The Neumann gap of a polyomino of 19 squares

· · · A · ·
B C D E F G
H I J K · ·
L M N O · ·
P Q · R · ·
S · · · · ·

With ∂ψ/∂n = 0 on the boundary of these 19 unit squares, the continuum −∇² has λ₁ = 0. Bound λ₂. How good are the upper bounds from its area and moments?

Bounds are rounded outwards (lower ones down, upper ones up). Widths and ratios come from the printed bounds.

Let m be the mean of ψ on a square. Over adjacent pairs, Σ(m − m′)² ≤ ∫|∇ψ|², and the variance within the squares is at most ∫|∇ψ|²/π². Adding the variances between and within them gives 1/λ₂ ≤ 1/a + 1/π², where a is the gap of the squares' graph Laplacian.

Dropping BH, CI, EK, LM, MN, NO and PQ leaves a tree. Join every pair of squares by its path. By Cauchy–Schwarz, 19/a is at most the largest total length of the paths through one link.

link | smaller side | sizes | each side's summed distances to it | total length
IJ | HILMPQS | 7, 12 | 13, 25 | 7×12 + 12×13 + 7×25 = 415
DJ | ABCDEFG | 7, 12 | 11, 27 | 7×12 + 12×11 + 7×27 = 405
HI | HLPS | 4, 15 | 6, 40 | 4×15 + 15×6 + 4×40 = 310
DE | AEFG | 4, 15 | 4, 42 | 4×15 + 15×4 + 4×42 = 288
HL | LPS | 3, 16 | 3, 55 | 3×16 + 16×3 + 3×55 = 261
JK | KOR | 3, 16 | 3, 39 | 3×16 + 16×3 + 3×39 = 213
LP | PS | 2, 17 | 1, 71 | 2×17 + 17×1 + 2×71 = 193
EF | FG | 2, 17 | 1, 58 | 2×17 + 17×1 + 2×58 = 167
KO | OR | 2, 17 | 1, 55 | 2×17 + 17×1 + 2×55 = 161
CD | BC | 2, 17 | 1, 47 | 2×17 + 17×1 + 2×47 = 145
IM | MQ | 2, 17 | 1, 47 | 2×17 + 17×1 + 2×47 = 145
PS | S | 1, 18 | 0, 88 | 18 + 88 = 106
FG | G | 1, 18 | 0, 75 | 18 + 75 = 93
OR | R | 1, 18 | 0, 72 | 18 + 72 = 90
BC | B | 1, 18 | 0, 64 | 18 + 64 = 82
MQ | Q | 1, 18 | 0, 64 | 18 + 64 = 82
AE | A | 1, 18 | 0, 60 | 18 + 60 = 78
JN | N | 1, 18 | 0, 44 | 18 + 44 = 62

So a ≥ 19/415 and λ₂ ≥ 0.0455. The full Laplacian has the diagonal (1, 2, 3, 3, 4, 2, 1, 3, 4, 4, 3, 3, 4, 3, 3, 3, 2, 1, 1). With 0.198 taken off it, the pivots are 0.802, 1.80, 2.25, 2.36, 2.13, 1.33, 0.052, 2.05, 2.27, 1.69, −5.44, 2.27, 2.93, 2.47, 2.77, 2.26, 0.794, 0.436, 0.0014. Only K's is negative, so a > 0.198 and λ₂ ≥ 0.194. From above, try a bilinear ψ with these corner values:

  ·   ·   ·  13  12   ·   ·
 −5  −3   1   9  13  19  22
 −6  −4   0   5  11  19  22
 −8  −7  −3   2   4   ·   ·
−11 −10  −7   0   1   ·   ·
−14 −13 −11   1   1   ·   ·
−15 −16   ·   ·   ·   ·   ·

Summed from A to S, ∫|∇ψ|² = (52 + 30 + 102 + 300 + 208 + 304 + 54 + 52 + 150 + 204 + 262 + 60 + 148 + 274 + 52 + 60 + 112 + 4 + 28)/6 = 1228/3, ∫ψ² = (4990 + 744 + 132 + 654 + 3352 + 8800 + 15156 + 1432 + 516 + 138 + 1216 + 2946 + 1714 + 280 + 136 + 5214 + 3838 + 22 + 7582)/36 = 29431/18 and ∫ψ = −1/4. Without its mean, ψ gives λ₂ ≤ 0.251. On triangles of diameter h, Crouzeix–Raviart elements with Liu's correction, and conforming linear ones, give these lower and upper bounds:

h | edges | lower | upper | width/upper | time
1 | 127 | 0.209 | 0.250 | 16% | 10 ms
1/2 | 482 | 0.220 | 0.236 | 6.8% | 20 ms
1/4 | 1876 | 0.2247 | 0.2308 | 2.6% | 50 ms
1/8 | 7400 | 0.2265 | 0.2289 | 1.0% | 0.4 s (also bounding λ₃ to λ₆)

From the picture's lower left corner, the centroid is (87/38, 123/38), the variances of x and y are 9745/4332 and 8041/4332, and their covariance is 303/361. So 4x + 3y, less its mean, gives λ₂ ≤ 0.344, which is 1.5 times the table's 0.2289. The disc of equal area (Szegő–Weinberger) gives 1.8412²π/19 ≤ 0.561, or 2.5 times.